Zero-energy scattering off a soft barrier

(a) In three dimensions H = −∇² + V (ħ²/2m = 1), with V = 6/r + 12 for r < 1 and V = 0 beyond. The regular zero-energy solution with ℓ = 0 has the radial part 1 − a/r outside. Enclose a.
(b) The regular zero-energy solution with ℓ = 1 has the radial part r(1 − a/r³) outside. The rest is as in (a).

Bounds are rounded outwards (lower ones down, upper ones up). Gaps and percentages come from the rounded numbers as printed.

(a) Write that part as f. Then f + Kf = 1, where K takes each rⁿ in Vf to (n + 3 − rⁿ⁺²)/((n + 2)(n + 3)). K is positive for the product (f, g) = ∫Vfg r²dr, and a = (1, (1 + K)⁻¹1). The Born terms are mₖ = (1, Kᵏ1).

m₀ = (1, 1) = 3 + 4 = 7. As K ≥ 0, a ≤ 7.

K1 = 12 − 3r − 2r², so m₁ = (1, K1) = 36 + 42 − 12 − 24/5 = 306/5. Schwinger's a ≥ 2(1, g) − (g, (1 + K)g) with constant g gives a ≥ m₀²/(m₀ + m₁) = 7²/(341/5) = 245/341 > 0.7184.

m₂ = (K1, K1) = 432 + 432 − 549/2 − 396/5 + 28 + 48/7 = 38161/70. The same step on m₀ − a = (1, K(1 + K)⁻¹1) gives a ≤ m₀ − m₁²/(m₁ + m₂) = 7 − (306/5)²/(8489/14) < 0.8231.

K²1 = 113 − 36r − 21r² + 4r³ + 6r⁴/5, so m₃ = (K1, K²1) = 4068 + 3882 − 2868 − 3342/5 + 2052/5 + 2316/35 − 96/5 − 16/5 = 170372/35. With g spanned by 1 and K1, the matrix of 1 + K is M = [[341/5, 8489/14], [8489/14, 75781/14]], and b = (m₀, m₁) gives a ≥ b·M⁻¹b = 245/341 + (−3533/3410)²/(1462889/66836) > 0.7675.

So 0.7675 ≤ a ≤ 0.8231, a gap of 7.2% of a itself. Numerically (uncertified) a ≈ 0.76999. On the same scale the lower bounds 0.7184 and 0.7675 miss it by 6.7% and 0.32%, and the upper bounds 7.0000 and 0.8231 by 809% and 6.9%. The partial sums of the Born series Σ(−1)ᵏmₖ are 7.00, −54.2, 491 and −4377, and it diverges, since its terms have begun to grow.

(b) Write that part as rf. Then f + Kf = 1, where K takes each rⁿ in Vf to ((n + 5)/3 − rⁿ⁺²)/((n + 2)(n + 5)). K is positive for the product (f, g) = (1/3)∫Vfg r⁴dr, and a = (1, (1 + K)⁻¹1).

m₀ = (1, 1) = 1/2 + 4/5 = 13/10. As K ≥ 0, a ≤ 13/10 = 1.3.

K1 = 4 − 3r/2 − 6r²/5, so m₁ = (1, K1) = 2 + 13/5 − 7/5 − 24/35 = 88/35. Schwinger's a ≥ 2(1, g) − (g, (1 + K)g) with constant g gives a ≥ m₀²/(m₀ + m₁) = (13/10)²/(267/70) = 1183/2670 > 0.44307.

m₂ = (K1, K1) = 8 + 8 − 209/20 − 111/35 + 54/25 + 16/25 = 145/28. The same step on m₀ − a = (1, K(1 + K)⁻¹1) gives a ≤ m₀ − m₁²/(m₁ + m₂) = 13/10 − (88/35)²/(1077/140) = 7211/15078 < 0.47825.

K²1 = 21/2 − 6r − 39r²/10 + 7r³/5 + 18r⁴/35, so m₃ = (K1, K²1) = 21 + 177/10 − 329/10 − 79/14 + 7339/700 + 796/525 − 138/125 − 432/1925 = 1250773/115500. With g spanned by 1 and K1, the matrix of 1 + K is M = [[267/70, 1077/140], [1077/140, 924449/57750]], and b = (m₀, m₁) gives a ≥ b·M⁻¹b = 1183/2670 + (−1341/12460)²/(10123369/20559000) > 0.46659.

So 0.46659 ≤ a ≤ 0.47825, a gap of 2.5% of a itself. Numerically (uncertified) a ≈ 0.467165. On the same scale the lower bounds 0.44307 and 0.46659 miss it by 5.2% and 0.12%, and the upper bounds 1.30000 and 0.47825 by 178% and 2.4%. The partial sums of the Born series Σ(−1)ᵏmₖ are 1.30, −1.21, 3.96 and −6.86, and it diverges, since its terms have begun to grow.